Three electrons in a double well, in one dimension

Three electrons (ħ = m = 1) move in the continuum on the whole line, in the potential v(x) = −6 exp(−(x + 1.25)²/0.5625) − 5 exp(−(x − 1.25)²/0.5625). They have the softened Coulomb repulsion w(r) = 0.5/√(r² + 0.25). E is the lowest doublet, and E′ the lowest quartet.

Bounds, including those on v, orbital energies and Onsager's cost, are rounded outwards (lower ones down, upper ones up). Gaps and the percentage recovered come from the printed numbers.

Cutting the line at ±8 with Neumann conditions can only lower E, and v ≥ −0.001 outside. With one, two or three electrons out there, their repulsion dropped and the rest bounded as below, the energy is at least −7.311 − 0.001 = −7.312, −4.032 − 2 × 0.001 = −4.034 or −3 × 0.001 = −0.003. So a lower bound for |x| < 8 holds on the whole line, up to −7.312.

Inside the cuts, orbitals 1 to 4 have energies of at least −4.032, −3.233, −1.026, −0.383. Dropping w gives E ≥ −2 × 4.032 − 3.233 = −11.297.

Onsager: w is positive definite, so the three electrons with countercharges 1.7 and 0.9 at −1.25 and 1.25 have energy ≥ 0, self-terms included. In place of their repulsion, v gains 1.7w(|x + 1.25|) + 0.9w(|x − 1.25|), at a cost of ½(3 + 1.7² + 0.9²)w(0) + 1.53w(2.5) ≤ 3.651. The new levels inside the cuts give E ≥ −2 × 2.434 − 2.141 − 3.651 = −10.660, recovering 54% of w's effect (about 1.18).

A preliminary trial state gives E ≤ −10.11. Bazley's inequality w ≥ P[P(w + c)⁻¹P]⁻¹P − c holds for any projection P and shift c > 0. If P keeps the orbital products with energy under the cutoff −10.11 + 3c, all others stay at or above −10.11, and a finite matrix gives the bound. Projected singly, the pairs in the orbitals (1,1,2), even or odd under exchange, would trade means for harmonic means:
pair | number | ⟨w⟩ | 1/⟨1/(w + 0.5)⟩ − 0.5
(1,1) even | 1 | 0.764 | 0.729
(1,2) odd | 1.5 | 0.212 − 0.003 ≈ 0.209 | 0.204
(1,2) even | 0.5 | 0.212 + 0.003 ≈ 0.215 | 0.208
First order is about −11.297 + 0.764 + 1.5 × 0.209 + 0.5 × 0.215 ≈ −10.112. The cutoff −8.61 keeps three doublets and gives −10.153. The best trial state's main configurations in the first eight orbitals have these uncertified weights.
orbitals | energy | in that matrix's lowest state | in the best trial state
(1,1,2) | −2 × 4.032 − 3.233 = −11.297 | 0.9994 | 0.9979
(1,1,3) | −2 × 4.032 − 1.026 = −9.090 | 0.0006 | 0.0006
(1,1,4) | −2 × 4.032 − 0.383 = −8.447 | left out | 0.0004
(1,2,4) | −4.032 − 3.233 − 0.383 = −7.648 | left out | 0.0002
all others | – | under 0.0005 | 0.0009

Rayleigh–Ritz with walls at ±8 gives upper bounds, and gaps are relative to w's effect, 1.18.
c | cutoff | Neumann states | lower | upper | gap | time
0.5 | −8.61 | 3 | −10.153 | −10.112 | 3.5% | 30 ms
1 | −7.11 | 19 | −10.138 | −10.115 | 1.9% | 30 ms
2 | −4.11 | 82 | −10.1245 | −10.1187 | 0.49% | 40 ms
3 | −1.11 | 322 | −10.1218 | −10.1195 | 0.19% | 90 ms
5 | 4.89 | 1582 | −10.12051 | −10.11993 | 0.049% | 1.4 s
With fewer states, Neumann cuts at ±2 give −11.186 inside and −10.201 outside, and walls there give −8.989. Neumann cuts at ±3 give −10.130 inside and −7.342 outside, and walls there give −10.110. Altogether −10.12051 ≤ E ≤ −10.11993.

The same method encloses the other state.
state | bound without w (inside the cuts) | main orbitals and weight | lower | upper | minus E
lowest quartet | −8.291 | (1,2,3), 99% | −7.37346 | −7.37313 | [2.74647, 2.74738]

Other repulsions give:
w | E | E′ − E
0.05/√(r² + 0.25) | [−11.17711, −11.17707] | [2.98045, 2.98052]
0.125/√(r² + 0.25) | [−11.00011, −10.99989] | [2.94183, 2.94218]
0.25/√(r² + 0.25) | [−10.70615, −10.70542] | [2.87701, 2.87817]
0.75/√(r² + 0.25) | [−9.5420, −9.5378] | [2.5818, 2.6170]